Flux 0 or π in the t–J model on a chain with triangles, pentagons and three sites per cell

Spin-½ electrons move on an infinite one-dimensional lattice with sites A, B and C in each cell, and the operators c are projected so that no site is doubly occupied. Each cell's bonds, with the far end's cell offset in brackets, are of five types:
  α: A–B
  β: B–C
  γ: A–C(1)
  δ: B–C(1)
  ζ: C–A(1)
Coordination numbers are 3 for A and B, and 4 for C.

  H = Σ_bonds [−t T_ij + J(S_i·S_j − (1/4) n_i n_j)],

with T_ij = Σ_σ (c†_iσ c_jσ + h.c.), n_i = n_i↑ + n_i↓ and S_i the spin at i. Here t = 1 and J = 1. In a second model t has the opposite sign on A–C(1), in every cell. Which has the lower ground-state energy per site e, at n = 1/6, 1/3, 1/2, 2/3 and 5/6 electrons per site?

Bounds are rounded outwards (lower ones down, upper ones up). Gaps come from the printed numbers.

Only the product of signs around a ring matters. The mean diagonal element of the k-th power of the matrix −t_ij sums closed walks of k steps. For k = 2 to 5 it is 10/3, −2, 58/3 and −80/3 in the first model, and 10/3, 2, 58/3 and 20 in the second, so rings of three sites tell them apart.

Lower bounds come from Anderson's argument. In a symmetry-averaged state equivalent terms have equal means, so one cell of H − μ Σ n_i has the same mean as any cluster operator h with the same total coefficient for each type of term. That mean is at least the lowest level of h over all particle numbers. In the second model the symmetries may change signs of c, so within a type a hopping on a reversed bond counts with a minus sign. The coefficients are optimized on the sites A0 B0 C0 A1 C1, and then on C0 A1 B1 C1 A2 B2 C2 A3 C3, there with T_ij and S_i·S_j allowed on further pairs, in 3 s a point. Sites are named by position, so B1 is site B of cell 1. Upper bounds are from matrix-product states of bond dimension up to 56. The gap between the two is given relative to the energy that the upper bound gains over uncorrelated sites, filled at random.

For the first model at n = 1/2, with sites numbered from 1 as listed, the coefficients on five sites, at μ = −1.14, round to
  h = −T_12 − T_23 − T_15 − T_25 − T_34 + S_1·S_2 + S_2·S_3 + S_1·S_5 + S_2·S_5 + S_3·S_4 − 0.25 n_1 n_2 − 0.25 n_2 n_3 − 0.25 n_1 n_5 − 0.25 n_2 n_5 − 0.25 n_3 n_4 + 0.82 n_1 + 0.32 n_4 + 1.14 n_2 + 0.49 n_3 + 0.65 n_5.
With 0, 1, 2, … electrons the lowest levels are about 0.00, −1.40, −2.245, −2.245, −1.80, 0.42. The proved minimum gives e ≥ [−2.2453 − 1.14 × 1.5]/3 ≥ −1.319.

For the second, the coefficients on five sites, at μ = −1.53, round to
  h = −T_12 − T_23 + T_15 − T_25 − T_34 + S_1·S_2 + S_2·S_3 + S_1·S_5 + S_2·S_5 + S_3·S_4 − 0.25 n_1 n_2 − 0.25 n_2 n_3 − 0.25 n_1 n_5 − 0.25 n_2 n_5 − 0.25 n_3 n_4 + n_1 + 0.53 n_4 + 1.53 n_2 + 0.54 n_3 + 0.99 n_5.
The levels are about 0.00, −0.82, −0.885, −0.889, −0.20, 1.59. The proved minimum gives e ≥ [−0.8887 − 1.53 × 1.5]/3 ≥ −1.062. A separate certificate, not shown, has less rounded coefficients, and its own minimum over all particle numbers gives −1.061.

The table's other lower bounds, including all those on 9 sites, come from separate certificates that are not shown. Unless stated otherwise, what follows uses the better lower bound in each row.
n | model | lower bound, 5 sites | lower bound, 9 sites | upper bound | uncorrelated sites | gap
1/6 | first | −0.563 | −0.542 | −0.510 | −0.012 | 6.4%
1/6 | second | −0.403 | −0.401 | −0.388 | −0.012 | 3.5%
1/3 | first | −1.035 | −0.908 | −0.841 | −0.046 | 8.4%
1/3 | second | −0.799 | −0.741 | −0.717 | −0.046 | 3.6%
1/2 | first | −1.319 | −1.132 | −1.048 | −0.104 | 8.9%
1/2 | second | −1.061 | −0.982 | −0.934 | −0.104 | 5.8%
2/3 | first | −1.446 | −1.212 | −1.180 | −0.185 | 3.2%
2/3 | second | −1.221 | −1.070 | −1.032 | −0.185 | 4.5%
5/6 | first | −1.314 | −1.106 | −1.052 | −0.289 | 7.1%
5/6 | second | −1.156 | −1.043 | −0.994 | −0.289 | 7.0%

The second energy minus the first lies, at
  n = 1/6: between −0.401 + 0.510 = 0.109 and −0.388 + 0.542 = 0.154, so the first model is lower.
  n = 1/3: between −0.741 + 0.841 = 0.1 and −0.717 + 0.908 = 0.191, so the first model is lower.
  n = 1/2: between −0.982 + 1.048 = 0.066 and −0.934 + 1.132 = 0.198, so the first model is lower.
  n = 2/3: between −1.070 + 1.180 = 0.11 and −1.032 + 1.212 = 0.18, so the first model is lower.
  n = 5/6: between −1.043 + 1.052 = 0.009 and −0.994 + 1.106 = 0.112, so the first model is lower.
The 5-site bounds already decide n = 1/6 and 1/3.